Weighted clusters for the SU(4) Heisenberg model on a 1/3-depleted triangular lattice, J = (1, 0.4, 1, 0.5)

SU(4) spins, each with four colours, sit on an infinite triangular lattice with 1/3 of its sites removed. Its 2D cell has eight sites (A, B1 to B3, C1 to C3, D), and D(−1,0) is D shifted by (−1,0) cells. Each cell's 15 bonds form four symmetry classes:
class 1, J₁ = 1: A–B1, A–B2, A–B3 (making three-arm stars)
class 2, J₂ = 0.4: B1–C1, B1–C3, B2–C2, B2–C3, B3–C1, B3–C2 (making hexagons)
class 3, J₃ = 1: A–C1, A–C2, A–C3 (making three-arm stars)
class 4, J₄ = 0.5: B1–D(−1,0), B2–D(0,−1), B3–D (making three-arm stars)
H = Σ J Pᵢⱼ counts each bond once. Pᵢⱼ swaps two sites' colours. Bound the ground-state energy per site, e.

Bounds are rounded outwards (lower ones down, upper ones up). Gaps and percentages come from the printed numbers.

Let p₁, p₂, p₃, p₄ be the means of ⟨P⟩ over each class. Then e = 0.375 p₁ + 0.3 p₂ + 0.375 p₃ + 0.1875 p₄. The contents of Young diagrams with at most four rows show p₄ ≥ −1 on a bond, p₁ + 3p₃ ≥ −3 on a four-arm star (A, B1, C1, C2, C3), p₁ + 2p₂ + p₄ ≥ −3 on a four-arm star (B1, A, C1, C3, D(−1,0)) and 3p₁ + 3p₃ ≥ −3 on a six-arm star (A, B1, B2, B3, C1, C2, C3). Multiplying by 0.0375, 0.075, 0.15 and 0.05 and summing gives e ≥ −0.8625.

Any state bounds e from above. These repeat a unit along the given cell vectors, perhaps with commuting or disjoint gates on top, so that interval arithmetic can evaluate them on the infinite lattice.
optimized unit | repeated by | e ≤
eight unentangled spins | (1,0) (0,1) | 10⁻⁶
one 8-site cluster | (1,0) (0,1) | −0.6148
one 8-site cluster joined by one 2-site gate | (1,0) (0,1) | −0.6241

For Anderson's cluster bound, spread one cell's total couplings, 3 for p₁, 2.4 for p₂, 3 for p₃ and 1.5 for p₄, over the matching terms in a cluster, to make an operator W. Averaged over its symmetry copies, ⟨W⟩ = 8e in the ground state, so e ≥ λ/8 for its lowest eigenvalue λ. The weights can be tuned, and other terms added with weights that cancel over equivalent places, since neither changes that average. These are four of 28 clusters tried with tuned weights, each the best trade-off of bound and simplicity in its size range, except III, picked as a weaker contrast:
I, a triangle with three of its five neighbours: A, B3, C1, B1, C2, D
II, A with its six neighbours and one further site: A, B1, C1, C3, C2, B2, B3, D(−1,0)
III, a class-1 bond with two of its six neighbours and four further sites: A, B1, C2, D(−1,0), B3(−1,0), B2(−1,1), C2(−1,0), C2(−1,1)
IV, A with its six neighbours and three further sites: A, B1, B2, B3, C1, C2, C3, D, D(−1,0), D(0,−1)

The table has certified lower bounds on e, with the number of free weights in brackets. The gap is from a row's best bound to the best trial state's energy, relative to 0.9335, that state's depth below the infinite-temperature energy 0.309375.
cluster | sites | bonds by class | equal weights | tuned weights | added pair terms | added three-site terms | gap | seconds
I | 6 | 2+3+2+1 | −0.8647 | −0.8268 (4) | −0.8268 (5) | −0.8265 (9) | 22% | 0.2
II | 8 | 3+6+3+1 | −0.7504 | −0.7103 (4) | −0.7096 (7) | −0.7090 (18) | 9.1% | 1
III | 8 | 1+2+1+3 | −1.1439 | −1.1394 (1) | −1.1377 (2) | −1.1376 (3) | 55% | 0.4
IV | 10 | 3+6+3+3 | −0.6767 | none free | none free | not run | 5.6% | 0.8
The 6 sites of I beat the 8 of III by 0.3111.

Number the sites of IV from 1 to 10. Equal weights put 1 for p₁ on 1–2, 1–3, 1–4; 0.4 for p₂ on 2–5, 2–7, 3–6, 3–7, 4–5, 4–6; 1 for p₃ on 1–5, 1–6, 1–7; 0.5 for p₄ on 2–9, 3–10, 4–8. For the Young diagrams [3,3,2,2], [4,2,2,2], [3,3,3,1], [4,3,2,1], [5,2,2,1], W's lowest levels are −5.4134, −5.4117, −5.3313, −5.1766, −4.9087, and no other sector goes below the least of them. Interval Cholesky factorization proves W ≥ −5.4134, so e ≥ −0.6767.

So −0.6767 ≤ e ≤ −0.6241, which is 0.6241 to 0.6767 below the unentangled state's 0. Diagonalizing 8 sites with periods (1,0) (0,1) gives an uncertified −0.7090, which the lower bound rules out for the infinite lattice.
uncertified mean | optimum of cluster IV | best trial state | difference × coefficient in e
p₁ | −0.3947 | −0.4389 | −0.0166
p₂ | −0.6410 | −0.7370 | −0.0288
p₃ | −0.5761 | −0.5393 | 0.0138
p₄ | −0.6416 | −0.1929 | 0.0841
The last column adds up to 0.0525, which differs from cluster IV's gap of 0.0526 owing to rounding.

Retuning cluster II, without added terms, at other values of J₃ gives these bounds, beside its uncertified means:
J₃ | e ≥ | p₁ | p₂ | p₃ | p₄
0.25 | −0.5851 | −0.59 | −0.65 | −0.23 | −0.78
0.5 | −0.6137 | −0.53 | −0.69 | −0.38 | −0.73
0.75 | −0.6566 | −0.45 | −0.73 | −0.53 | −0.66
1.25 | −0.7683 | −0.33 | −0.75 | −0.63 | −0.66
1.5 | −0.8286 | −0.29 | −0.74 | −0.66 | −0.69
2 | −0.9559 | −0.22 | −0.70 | −0.70 | −0.73
Used as a trial state at another J₃, the original ground state has energy e + (0.375 p₃)(J₃ − 1), which can't be below that row's bound. Since e ≤ −0.6241, J₃ = 2 gives p₃ ≥ (−0.9559 + 0.6241)/0.375 ≥ −0.885 and J₃ = 0.25 gives p₃ ≤ (−0.5851 + 0.6241)/(−0.28125) ≤ −0.138.